Free energy of the three-state Potts antiferromagnet on the kagome lattice

The infinite kagome lattice has sites A, B and C in each cell (x,y). The bonds are A–B, A–B(−1,0), A–C, A–C(0,−1), B–C, B–C(1,−1) and their translates, where a bare letter means cell 0. Each site has one of the colours a, b, c, and δᵢⱼ is 1 for equal colours and 0 otherwise. The Boltzmann weight has a factor (1/5)^δᵢⱼ for each bond. Z sums these weights on a box of N sites with free boundaries. Bound p = lim (ln Z)/N, which is −βf per site.

Bounds are rounded outwards (lower ones down, upper ones up). Gaps and percentages come from the printed numbers.

Give the states a, b, c independent probabilities (1/14, 1/14, 6/7) on A; (1/14, 6/7, 1/14) on B; (6/7, 1/14, 1/14) on C. By Gibbs–Bogoliubov, p is at least any state's entropy plus its mean log weight, here 0.5091 + (25/98) ln(1/5), so p ≥ 0.0985.

Order the sites by y, then x, then letter, and write the weight as a product of one factor W per site, which depends on that site and on a few earlier ones, its shield. Summing over the last site turns its W into a number R(shield), and so on backwards, so each site multiplies Z by between min R and max R. Moving a positive factor from some sites in one W to their translates in another leaves p unchanged, and can make R more even. Each site is numbered 0, and its shield 1, 2, … is the first k of its list.
A: B(−1,0), C(0,−1), C(1,−1), C(−1,0), C(2,−1), C(−2,0), C(3,−1), C(−3,0)
B: A, C(1,−1), C(2,−1), C(−1,0), C(3,−1), C(−2,0), C(4,−1), C(−3,0)
C: B, A, C(−1,0), C(2,−1), C(−2,0), C(1,−1), C(3,−1), C(−3,0)
Shield states are listed up to permuting the colours.

With nothing moved, only the sites that interact with site 0 matter.
A: W = (1/5)^(δ₀₁ + δ₀₂), so R(aa) = 1/25 + 2 = 51/25, R(ab) = 2×1/5 + 1 = 7/5.
B: W = (1/5)^(δ₀₁ + δ₀₂), so R(aa) = 1/25 + 2 = 51/25, R(ab) = 2×1/5 + 1 = 7/5.
C: W = (1/5)^(δ₀₁ + δ₀₂), so R(aa) = 1/25 + 2 = 51/25, R(ab) = 2×1/5 + 1 = 7/5.
Hence 7/5 × 7/5 × 7/5 ≤ e^(3p) ≤ 51/25 × 51/25 × 51/25, and 0.336 ≤ p ≤ 0.713.

At k = 2, move factors from 1,2 of A to 0,2 of B and 1,2 of C to 0,1 of B.
A: W = (1/5)^(δ₀₁ + δ₀₂) · (9/13)^δ₁₂, so R(aa) = 9/325 + 2×9/13 = 459/325, R(ab) = 2×1/5 + 1 = 7/5.
B: W = (1/5)^(δ₀₁ + δ₀₂) · (13/9)^(δ₀₁ + δ₀₂), so R(aa) = 0.083 + 2 = 2.083, R(ab) = 2×0.289 + 1 = 1.578.
C: W = (1/5)^(δ₀₁ + δ₀₂) · (9/13)^δ₁₂, so R(aa) = 9/325 + 2×9/13 = 459/325, R(ab) = 2×1/5 + 1 = 7/5.
Hence, rounding outwards, 7/5 × 1.577 × 7/5 ≤ e^(3p) ≤ 459/325 × 2.084 × 459/325, and 0.376 ≤ p ≤ 0.475.

At k = 3, move factors from 1,2 of A to 0,2 of B; 1,3 of A to 0,3 of B; 2,3 of A to 3,0 of C; 1,2 of B to 0,3 of A; 2,3 of B to 3,0 of C and 1,2 of C to 0,1 of B.
A: W = (1/5)^(δ₀₁ + δ₀₂) · (9/13)^δ₁₂ · (12/11)^(δ₁₃ + δ₂₃) · (9/7)^δ₀₃, so R(aaa) = 0.042 + 2×0.824 = 1.690, R(aab) = 0.028 + 0.890 + 0.692 = 1.610, R(aba) = R(abb) = 0.281 + 0.218 + 1.091 = 1.590, R(abc) = 2×0.200 + 1.286 = 1.686.
B: W = (1/5)^(δ₀₁ + δ₀₂) · (13/9)^δ₀₂ · (11/12)^δ₀₃ · (7/9)^δ₁₂ · (23/24)^δ₂₃ · (19/13)^δ₀₁, so R(aaa) = 0.058 + 2×0.745 = 1.548, R(aab) = 0.06568 + 0.71296 + 0.77778 ≈ 1.556, R(aba) = 0.268 + 0.289 + 1 = 1.557, R(abb) = 0.280 + 0.254 + 0.958 = 1.492, R(abc) = 0.292 + 0.289 + 0.917 = 1.498.
C: W = (1/5)^(δ₀₁ + δ₀₂) · (11/12)^δ₀₃ · (24/23)^δ₀₃ · (13/19)^δ₁₂, so R(aaa) = 0.0262 + 2×0.6842 ≈ 1.395, R(aab) = 0.0274 + 0.6545 + 0.6842 ≈ 1.366, R(aba) = R(abb) = 0.191 + 0.200 + 1 = 1.391, R(abc) = 2×0.200 + 0.957 = 1.357.
Hence, rounding outwards, 1.589 × 1.492 × 1.356 ≤ e^(3p) ≤ 1.691 × 1.557 × 1.395, and 0.389 ≤ p ≤ 0.434.

Next, arbitrary moved factors are optimized for each side separately, the lower one by a local search. The upper bound is then the Markov entropy decomposition, which replaces the entropy per site by that of a site given its shield. Gaps are relative to Δ = p − 0.0257, the gain over uniformly random states, which is 0.386 at the midpoint of the best bounds.
k | shield states | p ≥ | p ≤ | gap/Δ | time
2 | 6 | 0.377 | 0.470 | 24% | 0.1 s
3 | 15 | 0.396 | 0.423 | 7.0% | 0.2 s
4 | 42 | 0.402 | 0.420 | 4.7% | 0.2 s
5 | 123 | 0.4066 | 0.4152 | 2.2% | 0.5 s
6 | 366 | 0.4101 | 0.4128 | 0.70% | 6 s
7 | 1,095 | 0.41108 | 0.41193 | 0.22% | 0.8 s
8 | 3,282 | 0.41130 | 0.41174 | 0.11% | 14 s

Adding C(1,−1) for A, C(2,−1) for B and C(−1,0) for C at k = 3 divides the gap by 3.4, while adding C(−1,0) for A, C(−1,0) for B and C(2,−1) for C at k = 4 removes 33% of it. The Bethe approximation, 0.4783, lies 17% of Δ above the best upper bound. At k = 6, the upper bound is 0.713 with nothing moved, no better with one-site factors, 0.4231 with pairs, 0.4135 with triples and 0.4128 with four-site factors, as with all factors.

The local distribution that attains the k = 8 upper bound has, uncertified, ⟨δᵢⱼ⟩ = 0.126, against 0.128 in the product state. With the weight (1/5)^(δᵢⱼ) changed to w^(δᵢⱼ), w = 4/21 gives p ≤ 0.39965 and w = 21/100 gives p ≤ 0.42424. As p is convex in ln w, with slope 2⟨δᵢⱼ⟩, chords to p ≥ 0.41130 prove 0.119 ≤ ⟨δᵢⱼ⟩ ≤ 0.133, averaged over bonds. For the entropy s = p − 2⟨δᵢⱼ⟩ ln(1/5) that means 0.794 ≤ s ≤ 0.840, out of ln 3 = 1.099.